Relaxation rate of a birth–death process with division

A count n = 0, 1, 2, … rises by one at rate b(n) = 1 + 4n (inflow + division) and falls by one at rate d(n) = 4n + 0.02n(n − 1)(n − 2) (decay + three-body loss). Bound the generator's gap Δ, with no cut-off on n.

Bounds are rounded outwards (lower ones down, upper ones up), and the constant B in Hardy's inequality is rounded up. Percentages come from the printed bounds.

For any observable f, the differences f(n+1) − f(n) decay under a tridiagonal matrix whose row n is −d(n), a(n) = b(n) + d(n+1), −b(n+1). Constants drop out, so its lowest level is Δ. A positive trial vector with successive ratios v(n) gives Chen's Barta-type bound Δ ≥ inf κ(n), κ = a(n) − d(n)/v(n−1) − b(n+1)v(n).
With v = 1, κ = 0.06n² − 0.06n, and runs 0, 0, 0.12, 0.36, 0.72, 1.2, …. Its least value is at n = 0, and gives no bound.

From π(n+1)/π(n) = b(n)/d(n+1), the equilibrium π runs 0.529, 0.132, 0.083, 0.061, 0.048, 0.039, 0.031, 0.024, 0.018, 0.013, 0.0087, 0.0056, 0.0034, …, with median 0. Hardy's inequality gives Δ ≥ 1/(4B), where B is the largest product of a tail's probability and the resistance Σ1/(πb) between it and the median. From the unrounded π, the largest is 0.256 × 4.75 for n ≥ 3. So Δ ≥ 1/(4 × 1.22) ≥ 0.204.

To force κ ≥ x, take p(n) = b(n+1)v(n) from the pivots p(n) = a(n) − x − b(n)d(n)/p(n−1):
n | b | d | a | p at x = 0.85, rounded down | at 0.86, up
0 | 1 | 0 | 5 | 4.15 | 4.14
1 | 5 | 4 | 13 | 7.3307 | 7.3091
2 | 9 | 8 | 21.12 | 10.448 | 10.41
3 | 13 | 12.12 | 29.48 | 13.549 | 13.485
4 | 17 | 16.48 | 38.2 | 16.672 | 16.565
5 | 21 | 21.2 | 47.4 | 19.846 | 19.665
6 | 25 | 26.4 | 57.2 | 23.093 | 22.778
7 | 29 | 32.2 | 67.72 | 26.433 | 25.865
8 | 33 | 38.72 | 79.08 | 29.89 | 28.819
9 | 37 | 46.08 | 91.4 | 33.508 | 31.38
10 | 41 | 54.4 | 104.8 | 37.386 | 32.863
11 | 45 | 63.8 | 119.4 | 41.756 | 31.178
12 | 49 | 74.4 | 135.32 | 47.162 | 17.532
13 | 53 | 86.32 | 152.68 | 54.824 | −109.12
14 | 57 | 99.68 | 171.6 | 67.113 | –
15 | 61 | 114.6 | 192.2 | – | –
As p(14) ≥ b(15), continue with v = 1. Then κ(15 + j) − 0.85 ≥ 0.06j² + 1.74j + 11.75 ≥ 0, so Δ ≥ 0.85. The pivot −109.12 shows that a finite block has a level at or below 0.86, so Δ ≤ 0.86.

The same two tests, with x optimized:
pivots kept | tail v | Δ ≥ | Δ ≤ | width over the best upper bound | seconds
3 | 1 | 0.0457 | 2.17 | 249% | 0.04
6 | 1 | 0.398 | 1.23 | 98% | 0.03
9 | 1 | 0.742 | 0.955 | 25% | 0.04
12 | 1 | 0.839 | 0.872 | 3.9% | 0.03
15 | 1 | 0.85102 | 0.8543 | 0.38% | 0.04
18 | 1 | 0.851918 | 0.85211 | 0.023% | 0.04
21 | 1 | 0.851959 | 0.851966 | <0.001% | 0.05

So 0.851959 ≤ Δ ≤ 0.851966, a width of under 0.001% of the upper bound. Hardy reaches 24% of that bound. The test function n has ⟨b⟩/Var n ≈ 7.905/7.060, about 1.31 times that bound (uncertified).